Bounds along a uniform stretch of He₄⁶⁺ (line)

Two electrons move in the continuum around fixed nuclei: He(1), He(2), He(3) and He(4) lie on a line in that order, with spacing R. In atomic units Ĥ = h₁ + h₂ + 1/r₁₂ + 17.3333…/R, with h = −∇²/2 − 2/r_He(1) − 2/r_He(2) − 2/r_He(3) − 2/r_He(4), and the last term of Ĥ is the Coulomb energy among the centres. The point group is D∞h, of whose rotations about the z axis only multiples of 45° are used to sort the states. Enclose the lowest singlet and triplet at R = 0.8, 1.25 and 2, and the two-electron levels between those sizes.

Bounds are rounded outwards (lower ones down, upper ones up), with a²L rounded down and the tangents' coefficients up. Gaps come from the printed numbers.

Certified lower bounds on the lowest few levels of h are:

R | 1σg | 1σu | 2σg | 2σu | 1πu
0.8 | −8.484 | −6.971 | −5.263 | −3.664 | −4.468
1.25 | −6.315 | −5.562 | −4.654 | −4.048 | −3.549
2 | −4.656 | −4.362 | −3.829 | −3.752 | −2.695

The electrons' repulsion is positive, so filling those levels gives a lower bound, called bare. Bazley's bound restores part of the repulsion, by the Cauchy–Schwarz inequality 1/r₁₂ ≥ (Q r₁₂ Q)⁻¹ on a set Q of orbital pairs. Correlated Gaussians give the upper bound. If that lies below Bazley's bound ρ on the next level of the same symmetry (or a later one, if several are treated together), their residual, weighted by the inverse kinetic energy, gives a third lower bound (Temple and Lehmann). The lowest singlet has no node and so is totally symmetric, while for other spins the lower bounds are taken over every symmetry and Gaussians are tried in the likeliest. The leading configurations' weights are uncertified. These first tables omit the Coulomb energy among the centres, and give in brackets the gap to the upper bound as a share of the trial function's mean electron repulsion W.

R | lowest singlet found | W | bare | Bazley | ρ | best enclosure
0.8 | ¹Σg⁺ (1σg)² 97% | 1.176 | −16.968 | −15.750 (6.2%) | −13.099 | [−15.6771764, −15.6771605] (0.0014%)
1.25 | ¹Σg⁺ (1σg)² 92%, (1σu)² 4% | 0.821 | −12.630 | −11.720 (5.3%) | −10.448 | [−11.6762825, −11.6762419] (0.0049%)
2 | ¹Σg⁺ (1σg)² 78%, (1σu)² 17% | 0.506 | −9.312 | −8.679 (3.9%) | −8.102 | [−8.659358, −8.659250] (0.021%)

R | lowest triplet found | W | bare | Bazley | ρ | best enclosure
0.8 | ³Σu⁺ 1σg 1σu 99% | 0.749 | −15.455 | −14.699 (2.7%) | −11.604 | [−14.6788083, −14.6787916] (0.0022%)
1.25 | ³Σu⁺ 1σg 1σu 98% | 0.549 | −11.877 | −11.311 (1.9%) | −9.816 | [−11.3004992, −11.3004660] (0.0060%)
2 | ³Σu⁺ 1σg 1σu 96% | 0.411 | −9.018 | −8.587 (2.4%) | −8.042 | [−8.5772695, −8.5771920] (0.019%)

R | triplet − singlet with Bazley's bounds | with the best
0.8 | [0.9781605, 1.0712084] | [0.9983522, 0.9983848]
1.25 | [0.3652419, 0.4195340] | [0.3757427, 0.3758165]
2 | [0.072250, 0.1018080] | [0.0819805, 0.0821660]

Scaling lengths by R turns R²Ĥ into a kinetic energy plus R times a fixed potential, so for the total energy R²E is concave. At each size a, adding the centres' unrounded energy gives totals L ≤ E ≤ U. Chords of a²L bound R²E from below, and the trial function, of kinetic energy T, gives the tangent a²T + a(U − T)R from above. U is raised by 0.0001, which covers the rounding of T for R ≥ a/2.

a | singlet [L, U] | T | a²L | tangent | halfway to the next size
0.8 | [5.9894, 5.9897] | 5.4603 | 3.8332 | 3.4946 + 0.4236R | E(1.025) ∈ [3.45, 3.74]
1.25 | [2.1903, 2.1906] | 3.9564 | 3.4223 | 6.1819 − 2.2072R | E(1.625) ∈ [0.65, 0.99]
2 | [0.0073, 0.0076] | 3.5455 | 0.0292 | 14.1820 − 7.0758R | —

a | triplet [L, U] | T | a²L | tangent | halfway to the next size
0.8 | [6.9878, 6.9880] | 6.4156 | 4.4721 | 4.1060 + 0.4580R | E(1.025) ∈ [4.03, 4.34]
1.25 | [2.5661, 2.5664] | 4.5200 | 4.0095 | 7.0625 − 2.4420R | E(1.625) ∈ [0.82, 1.18]
2 | [0.0893, 0.0896] | 3.8252 | 0.3572 | 15.3008 − 7.4712R | —